9 repelling beads joined by 12 springs

Classical beads a to i move in three dimensions. Each of the springs ab, ag, bc, bg, cd, ch, de, di, ef, ei, fg, fh has the energy r²/2, and each of the 36 pairs of beads adds 1/r, r being their distance. Springs can cross. Enclose the lowest energy E₀.

Bounds are rounded outwards (lower ones down, upper ones up), the best c down, and energies in other dimensions up. Gaps come from the printed bounds.

For any w > 0, 1/r ≥ m(w) − wr²/2 with m = (3/2)w^(1/3), and equality at w = 1/r³. Giving each pair a weight w leaves Σ m(w) plus a quadratic form in the positions, with the matrix Ω = L − L(w), where L is the springs' graph Laplacian and L(w) that of the weights. So Ω ⪰ 0 proves E₀ ≥ Σ m(w).

Equal weights. The degrees are 2, 3, 3, 3, 3, 3, 3, 2, 2, and det(λ − L) = λ(λ − 2)(λ − 3)(λ − 4)(λ − 5)(λ² − 4λ + 2)(λ² − 6λ + 6). Its lowest nonzero root, 0.5858, must cover the eigenvalue 9w of L(w), so w = 0.06508 (rounded down) and E₀ ≥ 21.72.

Paths. There are 12, 15, 8, 1 pairs at graph distances D = 1, 2, 3, 4. Try w = c/D³. By Cauchy–Schwarz a pair's r² is at most D times the sum of r² along a shortest path, so it loads each spring there by c/D², shared equally among such paths. The loads, divided by c, are
bc cd ef fg: 1 + 4/4 + (7/2)/9 + (1/2)/16 = 2.4201
ch fh: 1 + 3/4 + 1/9 = 1.8611
bg de: 1 + 2/4 + 1/9 = 1.6111
ab ag di ei: 1 + 1/4 + (3/2)/9 + (1/2)/16 = 1.4479
Loads up to 1 keep Ω ⪰ 0, so c ≈ 0.4132. The unrounded c gives m ≈ 1.1172, 0.5586, 0.3724, 0.2793 and E₀ ≥ 25.04. Testing Ω directly allows c = 0.5119, for 26.89.

Free weights. E is convex in the Gram matrix of the beads, so its minimum in 8 dimensions is easy to find, and its unrounded distances give the best w, here rounded down.
pairs | D | r | w | m
ab ag di ei | 1 | 1.128 | 0.697 | 1.32995
bc cd ef fg | 1 | 1.467 | 0.316 | 1.02169
bg de | 1 | 1.122 | 0.708 | 1.33691
ch fh | 1 | 1.230 | 0.537 | 1.21922
ac af ci fi | 2 | 2.562 | 0.0594 | 0.58527
bd eg | 2 | 2.736 | 0.0488 | 0.54815
bf ce cg df | 2 | 2.016 | 0.122 | 0.74395
bh dh eh gh | 2 | 1.989 | 0.127 | 0.75398
cf | 2 | 1.703 | 0.202 | 0.88012
ad ae bi gi | 3 | 3.727 | 0.0193 | 0.40236
ah hi | 3 | 2.812 | 0.0449 | 0.53314
be dg | 3 | 2.957 | 0.0386 | 0.50694
ai | 4 | 4.611 | 0.0101 | 0.32424
Ω has the diagonal 0.394, 0.923, 1.266, 0.923, 0.923, 1.266, 0.923, 0.328, 0.394, and exact elimination finds only the positive pivots 0.394, 0.690, 0.667, 0.325, 0.816, 0.02, 0.002, 0.0009. So E₀ ≥ 28.841. Weights of 14 digits (<0.01 s) give 28.854445, and with the best of 150 descents in 3D,
28.854445 ≤ E₀ ≤ 28.854446.

Relative to the upper bound, the gap is 25% with equal weights, 13% with paths, 6.8% with the best c and under 0.0001% with free weights. The relaxed optimum spans 3 dimensions (numerically), with Σx² = 18.1, 2.71, 2.01 along its principal axes. The best energies found in 1D (33.0370) and in 2D (29.2028) obey the same bound.